Bottom of the lowest band, from local energies, in a hexagonal lattice with space group P6̄m2

A particle in the infinite continuum has H = −∇² + V, where

V = −0.3 C₁ + 0.1 C₂
C₁ = cos z
C₂ = [sin x − sin y − sin(x − y)] cos z

The coordinates are the phases bᵢ·r of the cell's reciprocal basis, so ∇² = ∂x² + ∂x∂y + ∂y² + 0.25∂z², with energies in units of ħ²b₁²/2m. Reciprocal vectors G = (h, j, l) have integer entries, and |G|² = h² + hj + j² + 0.25l². Bound the least energy E₀, which is measured from V's mean.

Bounds are rounded outwards (lower ones down, upper ones up). Percentages come from the printed numbers.

Term by term V ≥ −(0.3×1 + 0.1×3) = −0.6, and subdividing the cell proves V ≥ v = −0.56. To improve on E₀ ≥ −0.56, write H = (∇ + ∇S)†·(∇ + ∇S) + ε, with S real and periodic. Here ε = V + ∇²S − |∇S|² is the local energy of exp(−S). The first term is nonnegative and annihilates exp(−S), so min ε ≤ E₀ ≤ max ε (Barta).

Build S from C₁ and C₂. Each symmetrized wave C below has −∇²C = tC, so its coefficient in ∇Cᵢ·∇Cⱼ is that in CᵢCⱼ times (tᵢ + tⱼ − t)/2.

wave | t | size at most
C₁ | 0.25 | 1
C₂ | 1.25 | 3
C₃ = cos x + cos y + cos(x − y) | 1 | 3
C₄ = sin x − sin y − sin(x − y) | 1 | 3
C₅ = cos 2z | 1 | 1
C₆ = [cos x + cos y + cos(x − y)] cos 2z | 2 | 3
C₇ = [sin x − sin y − sin(x − y)] cos 2z | 2 | 3
C₈ = cos(2x − y) + cos(x − 2y) + cos(x + y) | 3 | 3
C₉ = cos 2x + cos 2y + cos(2x − 2y) | 4 | 3
C₁₀ = [cos(2x − y) + cos(x − 2y) + cos(x + y)] cos 2z | 4 | 3
C₁₁ = [cos 2x + cos 2y + cos(2x − 2y)] cos 2z | 5 | 3

C₁² = 1/2 + (1/2) C₅, so |∇C₁|² = 1/8 − (1/8) C₅
C₁C₂ = (1/2) C₄ + (1/2) C₇, so ∇C₁·∇C₂ = (1/8) C₄ − (1/8) C₇
C₂² = 3/4 − (1/2) C₃ + (3/4) C₅ − (1/2) C₆ + (1/2) C₈ − (1/4) C₉ + (1/2) C₁₀ − (1/4) C₁₁, so |∇C₂|² = 15/16 − (3/8) C₃ + (9/16) C₅ − (1/8) C₆ − (1/8) C₈ + (3/16) C₉ − (3/8) C₁₀ + (5/16) C₁₁

For S = s₁C₁ + s₂C₂, ε has mean −0.125 s₁² − 0.9375 s₂², and its terms include C₁ times −0.3 − 0.25 s₁ and C₂ times 0.1 − 1.25 s₂.

The coefficients −1.2 and 0.08 would make ∇²S cancel V. Tuned for a term-by-term estimate, S = −0.26 C₁ + 0.08 C₂ gives
ε = −0.01445 − 0.235 C₁ + 0.0024 C₃ + 0.0052 C₄ + 0.00485 C₅ + 0.0008 C₆ − 0.0052 C₇ + 0.0008 C₈ − 0.0012 C₉ + 0.0024 C₁₀ − 0.002 C₁₁.
The waves add up to at most 0.2999 in size, so E₀ ≥ −0.315.

Tuned for the true minimum, S = −0.56 C₁ + 0.083 C₂ gives
ε = −0.0456584375 − 0.16 C₁ − 0.00375 C₂ + 0.002583375 C₃ + 0.01162 C₄ + 0.0353249375 C₅ + 0.000861125 C₆ − 0.01162 C₇ + 0.000861125 C₈ − 0.0012916875 C₉ + 0.002583375 C₁₀ − 0.0021528125 C₁₁.
At (0, π, 0), ε ≈ −0.188, and subdivision proves −0.189 ≤ ε ≤ 0.17 everywhere.

Since min ε is concave in S, it can be maximized numerically, and then proved by subdivision. The listed waves join S in order of their terms' sizes in the last ε above. The shortfall is measured from the upper end of −0.134562 ≤ E₀ ≤ −0.134561, which Ritz's method and a Schur complement give in 824 fully symmetric functions (the ground state is positive, so it has that symmetry).

waves in S | rounded coefficients of C₁, C₂ | E₀ ≥ | relative shortfall | time
C₁ and C₂ | −0.56, 0.083 | −0.189 | 40% | 34 ms
+ C₄, C₅ | −0.83, 0.058 | −0.155 | 15% | 0.2 s
+ C₃, C₇, C₁₀ | −0.83, 0.056 | −0.150 | 11% | 0.6 s
+ C₆, C₈, C₉, C₁₁ | −0.83, 0.068 | −0.1422 | 5.7% | 0.4 s
+ 11 more from the previous row's ε | −0.96, 0.069 | −0.1361 | 1.1% | 0.7 s
+ 22 more from the previous row's ε | −0.98, 0.072 | −0.13484 | 0.21% | 1.5 s

The dual of the first row minimizes the energy over densities subject only to the uncertainty relation ⟨−∇²⟩ ≥ (1/64) ⟨C₁⟩²/⟨1/8 − (1/8) C₅⟩ and those for other mixtures of C₁ and C₂. These means are uncertified:

mean of | relaxed density | ground state
C₁ | 0.70 | 0.66
C₂ | −0.57 | −0.17
−∇² | 0.078 | 0.080

Second-order perturbation theory gives −0.3²×(1/2)/0.25 − 0.1²×(3/4)/1.25 ≈ −0.1860, which is provably too low, by about 38% of |E₀|.